Heat-bath dynamics of an Ising chain with a three-spin coupling

Each site of an infinite chain has a spin + or −. A configuration's weight has a factor 3 for each triple of consecutive spins whose product is +, 2 for each pair of equal neighbours and 2 for each + spin. At rate 1 each site is redrawn given all the others. Bound the generator's gap Δ in equilibrium.

All bounds are rounded outwards (lower ones down, upper ones up), and net rates are rounded down. The percentage width comes from the printed bounds, as does the percentage after “at least”, which is rounded down.

Minus the generator is H = Σhᵢ, with projectors hᵢ = 1 − (conditional average over site i). In each context, with a dot for that site, the odds of +:− are
216:1 in ++·++
24:1 in ++·+− −+·++
2:3 in ++·−+ +−·++ −+·−− −−·+−
6:1 in ++·−− −−·++
2:27 in +−·+− −+·−+
1:6 in +−·−+
3:2 in +−·−− −−·−+
8:3 in −+·+−
27:2 in −−·−−

Path coupling gives Δ ≥ κ if a one-site difference between two copies always heals faster, by κ, than it spreads. It spreads to a neighbour at the difference of that neighbour's two flip rates. The worst contexts, one for each net rate:
context | healing rate | spreading rates at offsets −2,−1,1,2 | net
+−+−·+−−+ | 1 | 16/35, 646/725, 77/145, 48/145 | −1.22
+−+−·+−−− | 1 | 16/35, 646/725, 77/145, 16/35 | −1.34
+−++·++−+ | 1 | 48/145, 646/725, 646/725, 48/145 | −1.45
+−++·++−− | 1 | 48/145, 646/725, 646/725, 16/35 | −1.58
−−++·++−− | 1 | 16/35, 646/725, 646/725, 16/35 | −1.70
So it fails.

On 2 free sites (in parentheses) between fixed ones, the slowest blocks of H are
++(++,+−,−+,−−)++: [[10,−5,−5,0], [−1080,1731,0,−651], [−1080,0,1731,−651], [0,−434,−434,868]]/1085, eigenvalues 0, 0.405, 1.60, 2
++(++,+−,−+,−−)+− (and 1 more with this spectrum): [[242/5425,−1/25,−1/217,0], [−24/25,39/25,0,−3/5], [−216/217,0,12123/6293,−27/29], [0,−2/5,−2/29,68/145]], eigenvalues 0, 0.272, 1.73, 2
+−(++,+−,−+,−−)+− (and 3 more with this spectrum): [[336,−105,−231,0], [−280,610,0,−330], [−154,0,385,−231], [0,−55,−154,209]]/385, characteristic polynomial x(x − 2)(1925x² − 3850x + 1763), eigenvalues 0, 0.710, 1.29, 2
+−(++,+−,−+,−−)−+ (and 3 more with this spectrum): [[270,−135,−135,0], [−10,68,0,−58], [−10,0,68,−58], [0,−87,−87,174]]/145, eigenvalues 0, 68/145, 222/145, 2
−+(++,+−,−+,−−)+−: [[58,−29,−29,0], [−696,1371,0,−675], [−696,0,1371,−675], [0,−50,−50,100]]/725, eigenvalues 0, 79/725, 1.89, 2

On 3 free sites, the slowest blocks of H are
++(+++,++−,+−+,+−−,−++,−+−,−−+,−−−)+− (and 1 more with this spectrum): eigenvalues 0, 0.246, 0.771, 1.60, 1.74, …
++(+++,++−,+−+,+−−,−++,−+−,−−+,−−−)−− (and 1 more with this spectrum): eigenvalues 0, 0.317, 0.905, 1.40, 1.51, …
+−(+++,++−,+−+,+−−,−++,−+−,−−+,−−−)+− (and 1 more with this spectrum): eigenvalues 0, 0.306, 0.809, 1.36, 1.42, …
−+(+++,++−,+−+,+−−,−++,−+−,−−+,−−−)+−: eigenvalues 0, 0.187, 0.830, 1.42, 1.67, …
−+(+++,++−,+−+,+−−,−++,−+−,−−+,−−−)−− (and 1 more with this spectrum): [[39/175,−1/7,−1/25,0,−1/25,0,0,0], [−6/7,14/11,0,−1/7,0,−3/11,0,0], [−24/25,0,1661/725,−2/5,0,0,−27/29,0], [0,−6/7,−3/5,72/35,0,0,0,−3/5], [−24/25,0,0,0,1806/725,−3/5,−27/29,0], [0,−8/11,0,0,−2/5,84/55,0,−2/5], [0,0,−2/29,0,−2/29,0,6/29,−2/29], [0,0,0,−2/5,0,−3/5,−27/29,56/29]], eigenvalues 0, 0.144, 0.795, 1.54, 1.60, …

The transfer matrix on ++, +−, −+, −− is [[12,1,0,0], [0,0,2,6], [4,3,0,0], [0,0,6,2]]. From x⁴ − 14x³ + 18x² − 32x + 1024 = 0 its top eigenvalue is 12.17, with left vector (1, 0.09257, 0.04215, 0.05462) and right (1, 0.1686, 0.3703, 0.2185). Unrounded, these give P(+++) = 0.94536, P(++−) = 0.01328, P(+−+) = 0.00540, P(+−−) = 0.00956, P(−++) = 0.01328, P(−+−) = 0.00168, P(−−+) = 0.00956, P(−−−) = 0.00188.

Upper bounds. A test function Σₓe^(ikx)uₓ gives Δ ≤ f/S, its Dirichlet form over its variance, per site. Below, [w] is 1 where the string w occurs and 0 elsewhere. For u = [++] at k = 0, f sums probability × rate × |change|² over one direction of each move that contributes: ++(−→+)++ 0.00426 × 216/217 × 4; ++(−→+)+− 0.000538 × 24/25 × 4; ++(−→+)−+ 0.00709 × 2/5 × 1; ++(−→+)−− 0.00139 × 6/7 × 1; −+(−→+)++ 0.000538 × 24/25 × 4; −+(−→+)+− 0.0000680 × 8/11 × 4; −+(−→+)−+ 0.000897 × 2/29 × 1; −+(−→+)−− 0.000176 × 2/5 × 1; +−(−→+)++ 0.00709 × 2/5 × 1; +−(−→+)+− 0.000897 × 2/29 × 1; −−(−→+)++ 0.00139 × 6/7 × 1; −−(−→+)+− 0.000176 × 2/5 × 1. S is the Fourier sum of the covariances at all distances, and both come from unrounded values. The best few distinct bounds from each length of string, with k the best multiple of π/2 or π/3 for each u:
u | mean | covariance at distance 0, 1, … | k | S | f | Δ ≤
spin | 0.947 | 0.103, 0.0430, 0.0115 | 0 | 0.239 | 0.0568 | 0.238
[++] | 0.959 | 0.0397, 0.0264, 0.0133 | 0 | 0.137 | 0.0296 | 0.217
[+−] | 0.0150 | 0.0147, −0.000224, 0.000382 | 0 | 0.0170 | 0.00586 | 0.345
[+++] | 0.945 | 0.0517, 0.0386, 0.0256 | 0 | 0.2231 | 0.05038 | 0.226
[++−] | 0.0133 | 0.0131, −0.000176, −0.000176 | 0 | 0.01204 | 0.004551 | 0.378
[++++] | 0.932 | 0.0632, 0.0502, 0.0375, 0.0249 | 0 | 0.330 | 0.0790 | 0.240
Optimizing u on 3, 4, 5, 7, 9 sites (4, 8, 16, 64, 256 parameters, 0.8 s) gives Δ ≤ 0.212, 0.210, 0.209, 0.2086, 0.2086 at k = 0.

Lower bounds. Let εₘ be the least nonzero level of m consecutive terms with the worst fixed boundary. Terms more than 2 apart commute, so their products are ≥ 0, and ‖h‖ ≤ 1. Squaring the block and adding its translates, as Knabe did, then gives Δ ≥ (mεₘ − 2²)/(m − 2), which no length below makes positive. More flexibly, a semidefinite program makes Σᵢⱼhᵢhⱼ/(m − |i − j|) − γΣhᵢ/m + Y⊗1 − 1⊗Y ≥ 0 on the block, where Y acts on the excited states of m − 1 terms, within each class of strings that they connect. Over all translates Y cancels and only distant products are missing, so H² ≥ γH and Δ ≥ γ.
m | largest matrix | εₘ ≥ | that boundary | unknowns in Y | γ | seconds
3 | 8 | 0.1441 | −+…−− | 96 | fails (≈ −0.0010) | 0.04
4 | 16 | 0.1477 | +−…+− | 448 | 0.127 | 0.2
5 | 32 | 0.1419 | −+…+− | 1920 | 0.182 | 3
6 | 64 | 0.1555 | −+…−− | 7936 | 0.1988 | 96
7 | 128 | 0.1624 | +−…+− | – | not run | 0.2
8 | 256 | 0.1742 | +−…−− | – | not run | 0.7

What mattered at m = 5. Each version of that inequality is limited by a worst block state (uncertified), whose products at distance 0, 1, … add up to about the best γ, in units of its energy. With Y = 0 it has 4.2, 21.3, 49.0, 21.3, 4.2% of its energy on successive terms, whereas Y forces equal shares.
version | % of its energy in the leading contexts | products by distance | γ
Y = 0 | ++·+−: 16, −+·++: 16, ++·−+: 11, +−·++: 11, the rest: 46 | 1.000, −0.742, −0.375, 0.019, 0.003 | none
no products beyond distance 2 | +−·+−: 14, −+·−+: 14, ++·+−: 12, −+·++: 12, the rest: 48 | 1.0000, −0.7079, −0.2516 | 0.0404
full | ++·++: 27, ++·−+: 15, +−·++: 15, ++·+−: 11, the rest: 32 | 1.000, −0.749, −0.110, 0.026, 0.016 | 0.182

So 0.1988 ≤ Δ ≤ 0.2086, a width of 4.7% of the upper bound. The level ε₈ ≤ 0.1743, with 1, 9, 21, 19, 19, 21, 9, 1% of its energy on successive terms (averaged over its degenerate states), lies at least 12% below Δ: the ends put it inside the bulk gap.